Stretching zero-point energy of ClCP

Consider the 2 bonds of ClCP, leaving out all other motion: 1 is C–Cl (1.638 Å, a = 1.83 Å⁻¹); 2 is C–P (1.544 Å, a = 1.78 Å⁻¹). With Δrᵢ a bond's extension and aᵢ its Morse parameter, let xᵢ = aᵢΔrᵢ ∈ ℝ, pᵢ = −i∂/∂xᵢ and yᵢ = 1 − exp(−xᵢ). Wilson's kinetic matrix and B3LYP/def2-TZVPP force constants, rounded and without couplings under 0.4%, give symmetric matrices g and f. In cm⁻¹, H = p·gp + y·fy, with

p·gp = 6.32p₁² + 6.18p₂² − 9.2p₁p₂,
y·fy = 37300y₁² + 73100y₂² + 4800y₁y₂.

Bound its lowest eigenvalue E. All claims are about this model, not about experiment.

Bounds, including any figure marked "at least" or "at most", are rounded outwards (lower ones down, upper ones up); within lower bounds, ε and d·η/2 are rounded up, and the bonds' energies down. The percentages below come from the printed numbers.

Uncoupled, each bond would be a Morse oscillator with energy √(gᵢᵢfᵢᵢ) − gᵢᵢ/4, in all 483.947 + 670.584 = 1154.531. Since |2gᵢⱼpᵢpⱼ| ≤ ε(gᵢᵢpᵢ² + gⱼⱼpⱼ²) for ε = |gᵢⱼ|/√(gᵢᵢgⱼⱼ), and likewise for f, paying for the cross terms leaves the shares (0.263, 0.263) of the gᵢᵢ and (0.954, 0.954) of the fᵢᵢ. So E ≥ 242.78 + 336.26 = 579.04, and with one quantum in bond 1 the next level is at least 1062.12.

Completing a square with any vector field F(x) gives p·gp ≥ div F − F·g⁻¹F. Take F = N(y − η) for a matrix N with diagonal d, so that div F = Σdᵢ(1 − yᵢ), and put η = f⁻¹d/2. What remains is a quadratic form, and

E ≥ tr N − d·η/2 whenever f − Nᵀg⁻¹N ⪰ 0.

For N = diag(231.5, 380.9) that matrix has the pivots 18800, 20.8, and E ≥ 612.4 − 0.82. The choice N = √(gf) makes the matrix vanish. Its trace is half the sum of the harmonic frequencies 578.7, 1525.4, which before their rounding is at least 1052.02. It has d = (423.34, 628.68) and η = (0.00541, 0.00412), whose unrounded values give d·η/2 ≤ 2.45. A rounded version that passes the test exactly is N = [423.34, −305.21; −149, 628.68], which gives 1049.57.

From above, take the product of exp(−bᵢ(1 − mᵢ)xᵢ + bᵢyᵢ), with b = (76.82, 108.8) and means ⟨y⟩ = m = (0.00623, 0.00439). Its energy is 575.95 (kinetic) + 575.73 (variances) + 2.99 (m·fm). Ritz's method multiplies it by polynomials in y. Each distance below is to the best opposite bound, 1049.57 or 1049.83, relative to the anharmonic correction 2.45.

method | bound | distance | time
N diagonal | ≥ 611.58 | 17900% | 30 ms
N full (4 entries) | ≥ 1049.57 | 11% | 3 ms
degree 0 (1 function) | ≤ 1154.7 | 4290% | 10 ms
degree 2 (6 functions) | ≤ 1062.7 | 536% | 10 ms
degree 4 (15 functions) | ≤ 1051.8 | 91% | 20 ms
degree 6 (28 functions) | ≤ 1050.14 | 23% | 20 ms
degree 8 (45 functions) | ≤ 1049.88 | 13% | 20 ms
degree 12 (91 functions) | ≤ 1049.83 | 11% | 20 ms

Temple's inequality, with the variance 7.683 at degree 12 and the next level's bound 1062.12, gives E ≥ 1049.19. That is no better than the full N. So 1049.57 ≤ E ≤ 1049.83 for ClCP, and the uncoupled value is too high by at least 100.

Relative to the diagonal, bonds 1 and 2 are coupled by −0.736 in g and 0.046 in f, and their y's have correlation −0.450 in the Ritz state. Ignoring it costs at most 440 from below (N diagonal) and at most 110 from above (a product).

Gaps and ratios use the printed bounds unless stated. Intermediate decimals and uncertified values are each rounded from full precision. The final lower bound is that of the full N, kept to eight decimals.